Two electrons in an oblate quantum dot

Two electrons in a trap with frequencies 1, 1 and 1.2 have the relative Hamiltonian H = p² + ¼[x² + y² + 1.44z²] + λ/r on ℝ³, in oscillator units, with λ = 2. E₁ ≤ E₂ ≤ … are its triplet levels that are even in z, with angular momentum 1 about that axis.

Bounds, including ρ, are rounded outwards (lower ones down, upper ones up). Gaps come from the printed numbers.

At λ = 0, the levels 1.2(i + ½) + (j + 1), with i even and j = 1, 3, …, begin with 2.6 at (0, 1), 4.6 at (0, 3), 5 at (2, 1), 6.6 at (0, 5) and 7 at (2, 3). The tangent 2/r ≥ 3/2.39 − r²/2.39³ takes 0.2930 off each squared trap frequency, leaving modes 1.07098 and 0.84083. So E₁ ≥ 3.472 from 1.25523 + 0.5 × 1.07098 + 2 × 0.84083 and E₂ ≥ 5.154 from 1.25523 + 0.5 × 1.07098 + 4 × 0.84083.

Trial functions are rᵏ Y(l, m = 1) exp(−0.275r²), with θ the angle from the z axis and |l| ≤ k ≤ D. H sends rᵏ to [l(l + 1) − k(k + 1)]rᵏ⁻² + λrᵏ⁻¹ + (1.1k + 1.65)rᵏ + (−0.0525 + 0.11 cos²θ)rᵏ⁺², and between l = 1, 3 and 5, cos²θ has diagonal 1/5, 7/15, 19/39 and couplings √(8/175) and √(40/693).

Levels rise with λ, and if Eₙ₊₁ ≥ ρ, a state with mean η < ρ and variance σ² proves Eₙ ≥ η − σ²/(ρ − η). So start from E₅ ≥ 7, and raise λ while the Ritz value of E₄ (D = 28) stays under that.
λ | Ritz values just below η | η − σ²/(ρ − η) | from here on
0.8 | 3.02, 4.96, 5.32 | 6.9266 − (5.3×10⁻²⁶)/(7 − 6.9266) | E₄ ≥ 6.926

At λ = 2, take ρ = 6.926. On the lowest three Ritz vectors, each negative eigenvalue μ of H − ρ against (H − ρ)² gives one of Lehmann's lower bounds ρ + 1/μ, from E₃ down. E₁'s gap is relative to its Coulomb shift 1.02.
D | functions | E₃ | E₂ | E₁ | σ² for E₁ | gap | time
4 | 6 | [5.781, 5.824] | [5.456, 5.494] | [3.61801, 3.61818] | 0.00050 | 0.017% | 8 ms
6 | 12 | [5.80274, 5.80374] | [5.47515, 5.47594] | [3.6180596, 3.6180609] | 3.8×10⁻⁶ | 0.00013% | 10 ms
8 | 20 | [5.803462, 5.803475] | [5.4756933, 5.4757019] | [3.618060238, 3.618060246] | 2.1×10⁻⁸ | 7.8×10⁻⁷% | 10 ms
For E₁ alone, ρ = 5.154 would have served too. E₁'s trial state has weights 0.9941, 0.0059 in l = 1, 3, and under 0.0001 in each other l.